Two-dimensional LiHe⁴⁺ at a bond length of 0.2: bounding the mean inverse distance from the nucleus of charge 3 from both sides by a moment bootstrap

An electron moves in the xz plane around two fixed nuclei on the z axis: A, of charge 3, at z = −0.1, and B, of charge 2, at z = 0.1. Its distances are a from A and b from B. E is the ground-state energy. In atomic units, without the constant Coulomb energy between A and B,
  H = −∇²/2 + V, with V = −3/a − 2/b.
Take it as known from a trial state that E ≤ −31.0482. The trial state's other means are not bounds, however. The task is to bound the mean inverse distance from the nucleus of charge 3 in the exact state, without a basis set.

Use the elliptic coordinates λ = 5(a + b) and μ = 5(a − b), and let p = λ² − μ², so that λ ≥ 1, −1 ≤ μ ≤ 1 and V = 10μ/p − 50λ/p. The lowest state is unique and has no nodes, so it is a function of λ and μ. With Δ = ∇²,
  |∇λ|² = 100(λ² − 1)/p, |∇μ|² = 100(1 − μ²)/p, ∇λ·∇μ = 0, Δλ = 100λ/p, Δμ = −100μ/p.
The quantity to bound is the mean of O = 10λ/p − 10μ/p. In the trial state, which comes from a large variational calculation, this mean is about 11.61 (computed).

Let ψ be the lowest state, ⟨X⟩ the mean of X with weight |ψ|², and g = ∇ ln ψ. For any function f, ⟨f(H − E)⟩ = 0, which after integrating by parts reads
  ⟨f|g|²/2 + f(V − E) − Δf/4⟩ = 0.
For any vector field Y, integrating by parts gives
  ⟨Y·g + div Y/2⟩ = 0,
where div(h∇v) = ∇h·∇v + hΔv. Here Y and ∇f must stay bounded near the charges, have no jumps, and grow at most like a power, so that no boundary term is left. The bootstrap keeps a few of these identities, forgets that they come from a wave function, and allows any probability distribution of the configuration and of g that satisfies them. The bound is the most extreme mean of any allowed distribution. An identity that this distribution already satisfies can't improve it alone. One that it violates may not either, if other distributions tie with it. To prove a bound, add the identities with multipliers, so that f and Y become sums. Completing the square in g gives
  ⟨f(V − E) − Δf/4 + div Y/2 − |Y|²/(2f)⟩ ≤ 0, provided that f ≥ 0.
As f ≥ 0, this stays true with E raised to −31.0482. Call the function in these brackets U. Then if O + U ≥ C everywhere, ⟨O⟩ ≥ C, and if O − U ≤ C everywhere, ⟨O⟩ ≤ C. “Proved” means that this was verified rigorously for all configurations by Bernstein subdivision. Proved bounds are rounded outwards. Limits are for ε → 0⁺, and a vanishing probability can still add to a mean that is large there. The distributions are rounded, so they meet even the kept identities only to within about 3% of their terms.

Each round scans a list of 26 simple identities for single additions, taking each f with its matching Y. It also looks for groups, by adding all the identities up to some degree and, if they gain, dropping the least useful in turn. It sets aside additions that gain too little, are numerically doubtful, or would bring more than 6 new identities or 14 in all. Of the rest it keeps the one with the largest estimate of ln(old gap/new gap)/(n + 1), even if another has a better bound. Here n is the number of identities added, and the gap is to the trial state's mean of O. Any other additions shown are picked afterwards, and only if their bounds are worse and don't nearly tie. The tests on the distributions also come afterwards, and play no part in the choice.

First the lower bound. Start with (1) and (2):
  (1) f = 1: ⟨|g|²⟩/2 + 10⟨μ/p⟩ − 50⟨λ/p⟩ − E = 0.
  (2) Y = ∇λ: ⟨∇λ·g⟩ + 50⟨λ/p⟩ = 0.
These alone give nothing beyond the range of O itself (computed).

Round 1. Some of the candidate identities:
  (3) f = λ: ⟨λ|g|²⟩/2 − 25⟨λ/p⟩ − 50⟨λ²/p⟩ + 10⟨λμ/p⟩ − E⟨λ⟩ = 0.
  (4) Y = λ∇λ: ⟨λ∇λ·g⟩ + 100⟨λ²/p⟩ − 50⟨1/p⟩ = 0.
  (5) Y = μ∇μ: ⟨μ∇μ·g⟩ + 50⟨1/p⟩ − 100⟨μ²/p⟩ = 0.
  (6) f = μ: ⟨μ|g|²⟩/2 + 25⟨μ/p⟩ − 50⟨λμ/p⟩ + 10⟨μ²/p⟩ − E⟨μ⟩ = 0.
  (7) Y = μ∇λ: ⟨μ∇λ·g⟩ + 50⟨λμ/p⟩ = 0.
Adding identities to those kept so far would give (computed):
  (3) and (4): ⟨O⟩ ≥ 3.1
  (5): ⟨O⟩ ≥ 9.3
  (6) and (7): ⟨O⟩ ≥ 7.3
Keep (5). With f = 1 and Y = 0.61∇λ − 0.22μ∇μ, ⟨O⟩ ≥ 9.2 is proved.
The allowed distribution with the smallest ⟨O⟩ is about this one (computed), which no wave function has:
  probability 0.54 at λ = 1.49, μ = −0.74 (0.075 from A), with g = −0.61∇λ − 0.16∇μ
  probability 0.46 at λ = 1.49, μ = 0.75 (0.074 from B), with g = −0.61∇λ + 0.17∇μ

Round 2. Some of the candidate identities, tested on this distribution with E = −31.0482:
  (3) as above.
    Here the left side is 20.8 − 22.4 − 66.6 − 0.5 + 46.3 ≈ −22.4.
  (4) as above.
    Here the left side is −67 + 133 − 30 ≈ 36.
  (8) Y = λ∇μ: ⟨λ∇μ·g⟩ − 50⟨λμ/p⟩ = 0.
    Here the left side is −0.41 + 2.29 ≈ 1.88.
  (7) as above.
    Here the left side is 2.29 − 2.29 ≈ 0.00.
  (9) Y = ∇μ: ⟨∇μ·g⟩ − 50⟨μ/p⟩ = 0.
    Here the left side is −0.27 + 1.54 ≈ 1.27.
  (6) as above.
    Here the left side is −0.71 − 0.77 + 2.29 + 3.33 − 1.70 ≈ 2.44.
Adding identities to those kept so far would give (computed):
  (3), (4) and (8): ⟨O⟩ ≥ 10.03
  (7): no gain (meaning under about 1% of what is left to gain)
  (9): no gain
  (6) and (7): ⟨O⟩ ≥ 9.31
Keep (3), (4) and (8). Leaving one of them out would give, for example (computed):
  (3) and (8) alone: no gain
  (3) and (4) alone: ⟨O⟩ ≥ 9.77
With f = 0.897 + 0.178λ and Y = (0.61 + 0.14λ)∇λ + (0.025λ − 0.25μ)∇μ, ⟨O⟩ ≥ 9.97 is proved.
The allowed distribution with the smallest ⟨O⟩ is about this one (computed), which no wave function has:
  probability 0.4 at λ = 1.27, μ = −0.63 (0.064 from A), with g = −0.701∇λ − 0.17∇μ
  probability 0.29 at λ = 1.76, μ = 1 (on the axis, 0.076 from B), with g = −0.708∇λ + 0.17∇μ
  probability 0.18 at λ = 1.95, μ = −1 (on the axis, 0.095 from A), with g = −0.71∇λ − 0.24∇μ
  probability 0.13 at λ = 1, μ = 0.5 (between A and B, 0.050 from B), with g = −0.698∇λ + 0.093∇μ
  probability 0.29ε at λ = 1/ε + 1, μ = 0 (far away, in the midplane), with g = −0.787∇λ − 0.14∇μ

Round 3. Some of the candidate identities, tested on this distribution with E = −31.0482:
  (10) Y = μ²∇λ: ⟨μ²∇λ·g⟩ + 50⟨λμ²/p⟩ = 0.
    Here the left side is −38.9 + 28.9 ≈ −10.0.
  (9) as above.
    Here the left side is −2.16 + 2.33 ≈ 0.17.
  (6) as above.
    Here the left side is −0.54 − 1.16 + 2.92 + 3.76 − 2.39 ≈ 2.59.
  (7) as above.
    Here the left side is 1.15 − 2.92 ≈ −1.77.
  (11) Y = λμ∇μ: ⟨λμ∇μ·g⟩ + 50⟨λ/p⟩ − 100⟨λμ²/p⟩ = 0.
    Here the left side is 3.3 + 48.0 − 57.8 ≈ −6.5.
  (12) Y = μ²∇μ: ⟨μ²∇μ·g⟩ + 100⟨μ/p⟩ − 150⟨μ³/p⟩ = 0.
    Here the left side is −1.04 − 4.65 − 2.02 ≈ −7.71.
Adding identities to those kept so far would give (computed):
  (10): ⟨O⟩ ≥ 10.19
  (9): no gain
  (7): no gain
  (6) and (7): no gain
  (6), (7), (9), (11) and (12): ⟨O⟩ ≥ 11.46
Keep (6), (7), (9), (11) and (12). Leaving one of them out would give, for example (computed):
  (6), (7), (9) and (11) alone: ⟨O⟩ ≥ 10.41
  (6), (7), (9) and (12) alone: ⟨O⟩ ≥ 10.98
With f = 0.5732 + 0.2995λ + 0.438μ and Y = (0.4125 + 0.236λ + 0.345μ)∇λ + (0.242 − 0.032λ + 0.018μ − 0.105λμ − 0.11μ²)∇μ, ⟨O⟩ ≥ 11.454 is proved.

Round 4. Some of the candidate identities:
  (13) Y = μ³∇λ: ⟨μ³∇λ·g⟩ + 50⟨λμ³/p⟩ = 0.
  (14) f = μ²: ⟨μ²|g|²⟩/2 − 50⟨1/p⟩ + 100⟨μ²/p⟩ − 50⟨λμ²/p⟩ + 10⟨μ³/p⟩ − E⟨μ²⟩ = 0.
  (15) f = μ³: ⟨μ³|g|²⟩/2 − 150⟨μ/p⟩ + 225⟨μ³/p⟩ − 50⟨λμ³/p⟩ + 10⟨μ⁴/p⟩ − E⟨μ³⟩ = 0.
  (16) f = λ²: ⟨λ²|g|²⟩/2 + 50⟨1/p⟩ − 100⟨λ²/p⟩ − 50⟨λ³/p⟩ + 10⟨λ²μ/p⟩ − E⟨λ²⟩ = 0.
  (17) Y = λ²∇λ: ⟨λ²∇λ·g⟩ + 150⟨λ³/p⟩ − 100⟨λ/p⟩ = 0.
  (18) f = λμ: ⟨λμ|g|²⟩/2 + 10⟨λμ²/p⟩ − 50⟨λ²μ/p⟩ − E⟨λμ⟩ = 0.
  (19) Y = λμ∇λ: ⟨λμ∇λ·g⟩ + 100⟨λ²μ/p⟩ − 50⟨μ/p⟩ = 0.
Adding identities to those kept so far would give (computed):
  (10) and (14): ⟨O⟩ ≥ 11.477
  (10): ⟨O⟩ ≥ 11.462
  (16) and (17): ⟨O⟩ ≥ 11.473
  (13) and (15): ⟨O⟩ ≥ 11.520
  (18) and (19): ⟨O⟩ ≥ 11.462
Keep (13) and (15). Leaving one of them out would give, for example (computed):
  (13) alone: ⟨O⟩ ≥ 11.477
  (15) alone: ⟨O⟩ ≥ 11.500
With f = 0.5341 + 0.2813λ + 0.463μ + 0.019μ³ and Y = (0.3748 + 0.2216λ + 0.365μ + 0.011μ³)∇λ + (0.241 − 0.034λ + 0.0366μ − 0.1λμ − 0.09μ²)∇μ, ⟨O⟩ ≥ 11.515 is proved.

Now the upper bound. Start with (1) and (2).
With f = 0.41 and Y = 0.9∇λ, ⟨O⟩ ≤ 87 is proved.

Round 1. Adding identities to those kept so far would give (computed):
  (5) and (9): ⟨O⟩ ≤ 17
  (5): ⟨O⟩ ≤ 24
  (9): ⟨O⟩ ≤ 32
  (8): ⟨O⟩ ≤ 42
  (3) and (4): ⟨O⟩ ≤ 78
Keep (5) and (9). With f = 0.97 and Y = 0.9∇λ + (0.41 − 0.3μ)∇μ, ⟨O⟩ ≤ 17 is proved.
The allowed distribution with the largest ⟨O⟩ is about this one (computed), which no wave function has:
  probability 0.88 at λ = 1.31, μ = −0.77 (0.054 from A), with g = −0.928∇λ − 0.661∇μ
  probability 0.12 at λ = 1.3, μ = 1 (on the axis, 0.030 from B), with g = −0.928∇λ − 0.11∇μ

Round 2. Some of the candidate identities, tested on this distribution with E = −31.0482:
  (12) as above.
    Here the left side is −12.5 − 42.9 + 27.6 ≈ −27.8.
  (11) as above.
    Here the left side is 21.3 + 62.6 − 83.5 ≈ 0.4.
  (10) as above.
    Here the left side is −42.0 + 41.7 ≈ −0.3.
  (3) as above.
    Here the left side is 47.5 − 31.3 − 81.9 − 5.6 + 40.6 ≈ −30.7.
  (4) as above.
    Here the left side is −83 + 164 − 48 ≈ 33.
Adding identities to those kept so far would give (computed):
  (12): ⟨O⟩ ≤ 14.1
  (11): no gain
  (10): no gain
  (3) and (4): no gain
Keep (12). With f = 1.57 and Y = 1.3∇λ + (0.63 − 0.5μ − 0.13μ²)∇μ, ⟨O⟩ ≤ 14.2 is proved.
The allowed distribution with the largest ⟨O⟩ is about this one (computed), which no wave function has:
  probability 0.53 at λ = 1.34, μ = −0.56 (0.078 from A), with g = −0.828∇λ − 0.554∇μ
  probability 0.26 at λ = 1.34, μ = 0.74 (0.060 from B), with g = −0.828∇λ − 0.12∇μ
  probability 0.21 at λ = 1.35, μ = −1 (on the axis, 0.035 from A), with g = −0.828∇λ − 0.637∇μ

Round 3. Some of the candidate identities, tested on this distribution with E = −31.0482:
  (3) as above.
    Here the left side is 35.5 − 27.6 − 74.1 − 4.1 + 41.7 ≈ −28.6.
  (16) as above.
    Here the left side is 48 + 41 − 148 − 99 − 5 + 56 ≈ −107.
  (14) as above.
    Here the left side is 14.6 − 41.1 + 48.2 − 32.4 − 2.3 + 16.1 ≈ 3.1.
  (10) as above.
    Here the left side is −32.3 + 32.4 ≈ 0.1.
  (6) as above.
    Here the left side is −10.5 − 7.5 + 20.3 + 4.8 − 9.8 ≈ −2.7.
  (7) as above.
    Here the left side is 20.4 − 20.3 ≈ 0.1.
Adding identities to those kept so far would give (computed):
  (3) and (16): ⟨O⟩ ≤ 12.91
  (10) and (14): ⟨O⟩ ≤ 13.99
  (6) and (7): ⟨O⟩ ≤ 13.56
Keep (3) and (16). Leaving one of them out would give, for example (computed):
  (3) alone: no gain
  (16) alone: no gain
With f = 2.416 − 0.12λ + 0.016λ² and Y = 1.795∇λ + (0.796 − 0.7μ − 0.16μ²)∇μ, ⟨O⟩ ≤ 12.95 is proved.
The allowed distribution with the largest ⟨O⟩ is about this one (computed), which no wave function has:
  probability 0.373 at λ = 1.24, μ = −0.7 (0.054 from A), with g = −0.783∇λ − 0.527∇μ
  probability 0.32 at λ = 1.32, μ = 0.7 (0.062 from B), with g = −0.785∇λ − 0.1∇μ
  probability 0.3 at λ = 3, μ = −0.3 (0.27 from A), with g = −0.816∇λ − 0.451∇μ
  probability 0.007 at λ = 1.02, μ = −1 (on the axis, 0.0020 from A), with g = −0.777∇λ − 0.578∇μ

Round 4. Some of the candidate identities, tested on this distribution with E = −31.0482:
  (6) as above.
    Here the left side is −4.7 − 6.3 + 14.0 + 4.8 − 4.2 ≈ 3.6.
  (7) as above.
    Here the left side is 7.2 − 14.0 ≈ −6.8.
  (4) as above.
    Here the left side is −105 + 148 − 41 ≈ 2.
  (14) as above.
    Here the left side is 8.1 − 40.9 + 47.6 − 28.4 − 2.1 + 11.6 ≈ −4.1.
  (10) as above.
    Here the left side is −17.2 + 28.4 ≈ 11.2.
  (11) as above.
    Here the left side is 8.3 + 52.8 − 56.7 ≈ 4.4.
Adding identities to those kept so far would give (computed):
  (4), (6), (7), (10), (11) and (14): ⟨O⟩ ≤ 11.94
  (7): no gain
  (11): ⟨O⟩ ≤ 12.87
  (4): ⟨O⟩ ≤ 12.90
Keep (4), (6), (7), (10), (11) and (14). Leaving one of them out would give, for example (computed):
  (4), (6), (7), (10) and (14) alone: ⟨O⟩ ≤ 12.08
  (4), (6), (7), (11) and (14) alone: ⟨O⟩ ≤ 12.32
With f = 1.8994 − 0.294λ − 0.43μ + 0.018λ² + 0.125μ² and Y = (1.315 − 0.129λ − 0.33μ + 0.1μ²)∇λ + (0.409 − 0.56μ + 0.06λμ + 0.024μ²)∇μ, ⟨O⟩ ≤ 11.96 is proved.

Together, 11.515 ≤ ⟨O⟩ ≤ 11.96.